Band bottom of a square array of quantum dots with plane group p4mm

A particle in the infinite continuum has H = −∇²/(4π²) + V. The cell is spanned by perpendicular vectors of length 1. With centres in fractional coordinates, V = −0.2 in a disc of radius 0.32 centred at (1/2, 1/2); and V = 0 elsewhere. Bound its least energy E₀.

Bounds are rounded outwards (lower ones down, upper ones up), and each term in a sum's upper bound is rounded up. Percentage widths come from the printed numbers.

The discs fill f = π×0.32² ≈ 0.321699 of the cell. So ⟨V⟩ ≈ −0.0643398, its variance is σ² ≈ 0.008728, and −0.2 ≤ E₀ ≤ −0.06433. Wave vectors are listed in the reciprocal basis, so exp(2πi G·r) is periodic for integers G = (h, j), and |G|² = h² + j². The ground state is periodic, and every wave but the constant has kinetic energy t = |G|² ≥ 1. Temple's bound is ⟨V⟩ − σ²/(1 − 0.2 − ⟨V⟩) ≥ −0.0745. Capping all those t at 1 lowers H to 1 + V minus the projector on the constant. So E is a lower bound if 1 + V − E is positive, with harmonic mean at least 1. At E = −0.07365 that mean is 1/(0.321699/0.87365 + 0.678301/1.07365) ≈ 1.000005.

The Fourier coefficients are V(G) = V f F S, where F = 2J₁(x)/x at x = 2π|G| × radius, and S is the mean of exp(−2πi G·r) over the centres. Let w sum |V(G)|² over a set of equivalent G, so that by Parseval the w total σ². Off the constant, H ≥ t − 0.2, so by the Schur complement any E below 0.8 with Σ w/(t − 0.2 − E) ≤ ⟨V⟩ − E is a lower bound. Try E = −0.07148, with F and w calculated from unrounded values:

G | count | t | x | F | S | w | w/(t − 0.12852) ≤
(1, 0) | 4 | 1 | 2.01 | 0.573 | −1 | 0.005436 | 0.006238
(1, 1) | 4 | 2 | 2.84 | 0.278 | 1 | 0.001279 | 0.000684
(2, 0) | 4 | 4 | 4.02 | −0.037 | 1 | 2.25×10⁻⁵ | 0.000006
(2, 1) | 8 | 5 | 4.50 | −0.102 | −1 | 0.000347 | 0.000072
(2, 2) | 4 | 8 | 5.69 | −0.115 | 1 | 0.000217 | 0.000028
(3, 0) | 4 | 9 | 6.03 | −0.090 | −1 | 0.000133 | 0.000015
(3, 1) | 8 | 10 | 6.36 | −0.061 | 1 | 0.000122 | 0.000013
(3, 2) | 8 | 13 | 7.25 | 0.019 | −1 | 1.18×10⁻⁵ | 0.000001

The remaining 0.00116, or 13% of σ², has t ≥ 16 and adds at most 0.000074. The total, 0.007131, is under ⟨V⟩ − E ≥ 0.007140, so E₀ ≥ −0.07148, which beats −0.07365.

In real space, cut out a disc of radius 0.5 around each dot, with a free (Neumann) wall, which can only lower the energy. These don't overlap, and H ≥ 0 between them. At E = −0.08707 the radial solution J₀(qr) has q ≈ 2.111, no node, and u′/u ≈ −0.757 at r = 0.32. The outer solution, with decay rate 1.854 and no slope at the wall, has the lower value −0.758 there. Joined, they make a positive u with Hu ≥ Eu, so E₀ ≥ −0.08707, which is no better than −0.07148.

Now keep all waves below t = Λ, and write [g] for a function's matrix in them. Schur's bound subtracts ([V²] − [V]²)/(Λ − 0.2 − E) from [V]. Capping the kinetic energy at Λ replaces [V] by [1/(Λ + V − E)]⁻¹ − Λ + E, since a positive g is at least [1/g]⁻¹. Either way, E is a lower bound if t plus that matrix has no eigenvalue below E.

waves | Λ | Ritz (upper) | Schur | capped | width/(⟨V⟩ − E₀) | time
1 | 1 | −0.0643 | −0.0744 | −0.0737 | 144% | 3 ms
9 | 4 | −0.07073 | −0.07127 | −0.07126 | 8.1% | 3 ms
21 | 8 | −0.07079 | −0.07103 | −0.07102 | 3.5% | 4 ms
69 | 25 | −0.070880 | −0.070914 | −0.070914 | 0.52% | 11 ms
193 | 64 | −0.0708878 | −0.0708962 | −0.0708962 | 0.13% | 58 ms
593 | 193 | −0.0708899 | −0.0708917 | −0.0708917 | 0.027% | 0.8 s

So −0.0708917 ≤ E₀ ≤ −0.0708899. The table's percentages take ⟨V⟩ − E₀ as 0.0065501. From 69 waves on, the width falls about as Λ^−1.4. The Ritz state has kinetic energy 0.0068, and 39% of its weight in the discs, which fill 32%.

Second-order perturbation theory has Σw/t ≈ 0.005436 + 0.000640 + 0.000006 + 0.000069 + 0.000027 + 0.000015 + 0.000012 + 0.000001, plus at most 0.000073. Its energy, in [−0.07062, −0.07054], is provably too high.

At other strengths:

V scaled by | ⟨V⟩ | capped, one wave | E₀ from 193 waves
−1 | 0.06434 | 0.05625 | [0.058442, 0.058450]
0.25 | −0.01608 | −0.01665 | [−0.016481, −0.016479]
1 | −0.06434 | −0.07365 | [−0.0708962, −0.0708878]
4 | −0.25736 | −0.41707 | [−0.37087, −0.37072]